Glauber dynamics of a lattice gas on the anisotropic honeycomb lattice

Every site of the anisotropic honeycomb lattice (each site has 2 zigzag bonds and 1 vertical bond) has a particle (●) or none (○). A configuration's weight has a factor 1/3 per zigzag bond with both ends occupied, 1/4 per vertical bond with both ends occupied and 3 per particle. At rate 1 each site is redrawn given the rest. Bound the generator's least nonzero decay rate Δ, for all large periodic systems whose sides are multiples of 6 cells.

All bounds and ranges are rounded outwards (lower limits down, upper ones up). The percentage width comes from the printed bounds.

Dobrushin's bound. A one-site difference between two coupled copies heals at rate 1. It spreads to a neighbour no faster than its influence, the total variation by which it changes that neighbour's law. So Δ ≥ 1 − Σ influence. Throughout, outside neighbours are treated as independent, even if shared or adjacent, which only adds cases. A site's law, as one neighbour (the partner) changes, with one row for each value of its odds:
other neighbours | odds ●:○ without the partner | P(●) if the partner is ●, ○ | influence
zigzag bond:
zigzag ●, vertical ● | 1:4 | 1/13, 1/5 | 8/65
zigzag ●, vertical ○ | 1:1 | 1/4, 1/2 | 1/4
zigzag ○, vertical ● | 3:4 | 1/5, 3/7 | 8/35
zigzag ○, vertical ○ | 3:1 | 1/2, 3/4 | 1/4
vertical bond:
zigzag ●● | 1:3 | 1/13, 1/4 | 9/52
zigzag ●○ | 1:1 | 1/5, 1/2 | 3/10
zigzag ○○ | 3:1 | 3/7, 3/4 | 9/28
Here 1 − (2·1/4 + 1·9/28) gives Δ ≥ 5/28.

Pairs. Minus the generator is a sum H of projectors hₓ = 1 − (conditional average over site x), which commute unless adjacent, so H² ≥ H + Σ{h,h′} over bonds. Also {h,h′} ≥ −c(h + h′), with c the two sites' maximal correlation given the rest. The largest distinct values:
bond | their odds without each other | joint weights | c²
zigzag | 1:1, 1:1 | [[1,3], [3,3]] | 6²/(4·6·4·6) = 1/16
vertical | 3:1, 3:1 | [[9,12], [12,4]] | 108²/(21·16·21·16) = 81/784
So the largest c on each bond equals the largest influence, and this gains nothing on Dobrushin.

The coefficient of h may depend on the other sites, which h leaves alone. An exact check shows {h,h′} + ah + a′h′ ≥ 0 with these a, listed by the site's odds without its partner, for partner ●, ○:
zigzag bond: 1:4 → 0.18, 0.12; 3:4 → 0.29, 0.21; 3:1 → 0.26, 0.24; 1:1 → 0.31, 0.23
vertical bond: 1:3 → 0.42, 0.15; 3:1 → 0.35, 0.29; 1:1 → 0.36, 0.28
Over its bonds, a site's a add up to 2·0.18 + 0.42 = 0.78 amid zigzag ●●, vertical ●; 2·0.31 + 0.15 = 0.77 amid zigzag ●●, vertical ○; 0.12 + 0.29 + 0.36 = 0.77 amid zigzag ●○, vertical ●; 0.26 + 0.23 + 0.28 = 0.77 amid zigzag ●○, vertical ○; 2·0.21 + 0.35 = 0.77 amid zigzag ○○, vertical ●; 2·0.24 + 0.29 = 0.77 amid zigzag ○○, vertical ○. The largest possible sum is 0.78, so Δ ≥ 0.22.

Clusters. A semidefinite program shares the products in H² among the bonds and the connected sets of k sites, so that each set's Σb{h,h′} + Σah is ≥ 0 for every boundary. Then Δ ≥ 1 − Σa, summed over the sets that contain a site.
k | shapes | boundary cases | Δ ≥ (each a constant) | Δ ≥ (each a depends on the neighbours) | unknowns in the latter | seconds
2 | 2 | 16 | 0.178 | 0.241 | 14 | 0.05
3 | 2 | 60 | 0.195 | 0.258 | 55 | 0.1
4 | 5 | 187 | 0.233 | 0.265 | 132 | 2
5 | 8 | 698 | 0.244 | 0.269 | 345 | 35
Without the positive products of non-neighbours, k = 5 gives 0.257.

Upper bound. Δ ≤ ⟨H²⟩/⟨H⟩ for any test function. Take Σεₓuₓ, with u = 1, 0 on ●, ○ and ε alternating in sign. With dₓ = hₓuₓ, the ratio is 1 + 2Σ_bonds Re(ε*ε′)⟨dd′⟩/Σ_sites |ε|²⟨d²⟩. Each average lies between its extremes over all boundary conditions of a surrounding patch:
patch | ⟨d²⟩ | ⟨dd′⟩ zigzag | ⟨dd′⟩ vertical | Δ ≤
6 sites (0.01 s) | 0.158 to 0.213 | 0.0329 to 0.0519 | 0.0439 to 0.0657 | 0.485
10 sites (0.01 s) | 0.168 to 0.204 | 0.0354 to 0.0491 | 0.0466 to 0.0624 | 0.425
14 sites (0.02 s) | 0.178 to 0.202 | 0.0378 to 0.0455 | 0.0495 to 0.0578 | 0.381
20 sites (0.4 s) | 0.186 to 0.2 | 0.0396 to 0.0445 | 0.0514 to 0.0568 | 0.347
Per cell, the last is 1 + (−4·0.0396 − 2·0.0514)/(2·0.2). So 0.269 ≤ Δ ≤ 0.347, a width of 22% of the upper bound.